³⁵Cl in the d3/2–f7/2 shell model with a quadrupole force, spin 5/2

³⁵Cl is modelled as one proton and two neutrons outside an inert ³²S core, in the finite basis of the orbits 0d3/2 and 0f7/2 at ε = 0 and 2.9 MeV. They interact only through the force −0.07 MeV·(r₁r₂/b²)² P₂(cos θ₁₂) between distinct nucleons, for oscillator orbitals of length b. Bound E, the lowest of the 14 levels with spin I = 5/2 and either parity.

Bounds are rounded outwards (lower ones down, upper ones up). Gaps come from the printed numbers.

Diagonal elements of the interaction V, in MeV:
d3/2–d3/2, J = 0…3: −0.172, −0.034, 0.103, −0.034
d3/2–f7/2, J = 2…5: −0.158, 0.052, 0.137, −0.073 (T = 0) and −0.158, 0.052, 0.137, −0.073 (T = 1)
f7/2–f7/2, J = 0…7: −0.338, −0.273, −0.158, −0.016, 0.113, 0.177, 0.113, −0.158
Between J = 0 pairs in d3/2, f7/2, V ≈ [−0.172, 0; 0, −0.338].

Average over all determinants of protons (d3/2)¹, neutrons (d3/2)². Pair counts times means of the unrounded V, isospin 0 then 1, are 1.25·(−0.034) + 1.75·0.057 for d3/2–d3/2. With Σε = 0, this centroid, taken without regard to spin, is 0.06.

H is the sum over 3 pairs of V + (ε₁ + ε₂)/2, whose lowest eigenvalues, with their (J, T), are at least −0.172 (0⁺, 1), −0.035 (1⁺, 0), −0.035 (3⁺, 0) and 0.102 (2⁺, 1). So E ≥ 3·(−0.172) ≥ −0.52.

Minimizing ⟨H⟩ over two-body density matrices that obey necessary conditions gives a lower bound. Coupled to good angular momentum, the matrix has 24 entries, with ⟨I²⟩ = 35/4 (which fixes the spin only on average) and ⟨T²⟩ ≥ 3/4. D, Q and G require ⟨O†O⟩ ≥ 0 for O = aa, a†a† and a†a, and T1 and T2 require ⟨O†O + OO†⟩ ≥ 0 for a†a†a† and a†a†a, in blocks labelled by the rank, parity and isospin of O. Where a row's optimum clearly violates a block not yet imposed, one is named.
conditions | blocks, largest size | E ≥ | gap | violated eigenvalue | time
D | 16, 2 | −0.22 | 98% | T2(3/2⁺, 1/2): −0.11 | 10 ms
DQ | 32, 2 | −0.22 | 98% | T2(3/2⁺, 1/2): −0.11 | 30 ms
DG | 40, 2 | −0.22 | 98% | T2(3/2⁺, 1/2): −0.11 | 30 ms
DQG | 56, 2 | −0.22 | 98% | T2(3/2⁺, 1/2): −0.11 | 30 ms
+T1 | 89, 7 | −0.16 | 80% | – | 70 ms
+T2 | 128, 20 | −0.16 | 80% | – | 0.2 s
From above, diagonalization in the better parity sector (34 states, 20 ms) gives 0.11. So −0.16 ≤ E ≤ 0.11 MeV, with the lower bound from the +T1 row, whose own certificate isn't printed. Gaps to that upper bound are shares of 0.338 MeV, the depth of V's lowest eigenvalue.

In the trial state, the DQG certificate's squares make up its gap of 0.33 MeV (D 100%).

The orbits' occupations (uncertified), and the number of pairs in the fullest J = 0 isotriplet:
optimum | d3/2 | f7/2 | pairs
DQ | 3.00 | <0.001 | 1.17
DQG | 3.00 | <0.001 | 1.17
+T1 | 3.00 | <0.001 | 0.94
+T2 | 3.00 | <0.001 | 0.94
diagonalization | 3.00 | 0 | 0

The lowest level of each of these spins, with the same H, has these two lower bounds and upper bound:
I | DQG | +T2 | E ≤
1/2 | −0.34 | −0.34 | 0.11
3/2 | −0.33 | −0.31 | −0.24
5/2 | −0.22 | −0.16 | 0.11
7/2 | 0.10 | 0.10 | 0.11
9/2 | 0.80 | 0.81 | 2.85
11/2 | 1.67 | 1.67 | 3.00
13/2 | 2.69 | 2.70 | 2.72
These figures can't order I = 1/2 against I = 3/2. Above the I = 3/2 level, I = 5/2 lies at 0.08 to 0.42, I = 7/2 lies at 0.34 to 0.42 and I = 13/2 lies at 2.94 to 3.03 MeV, and I = 9/2 and 11/2 lie above it too. A mixture of the I = 3/2 and 7/2 trial states has the same ⟨I²⟩ as I = 5/2 and an energy of at most −0.09, so no further positivity condition could lift that spin's bound above that energy.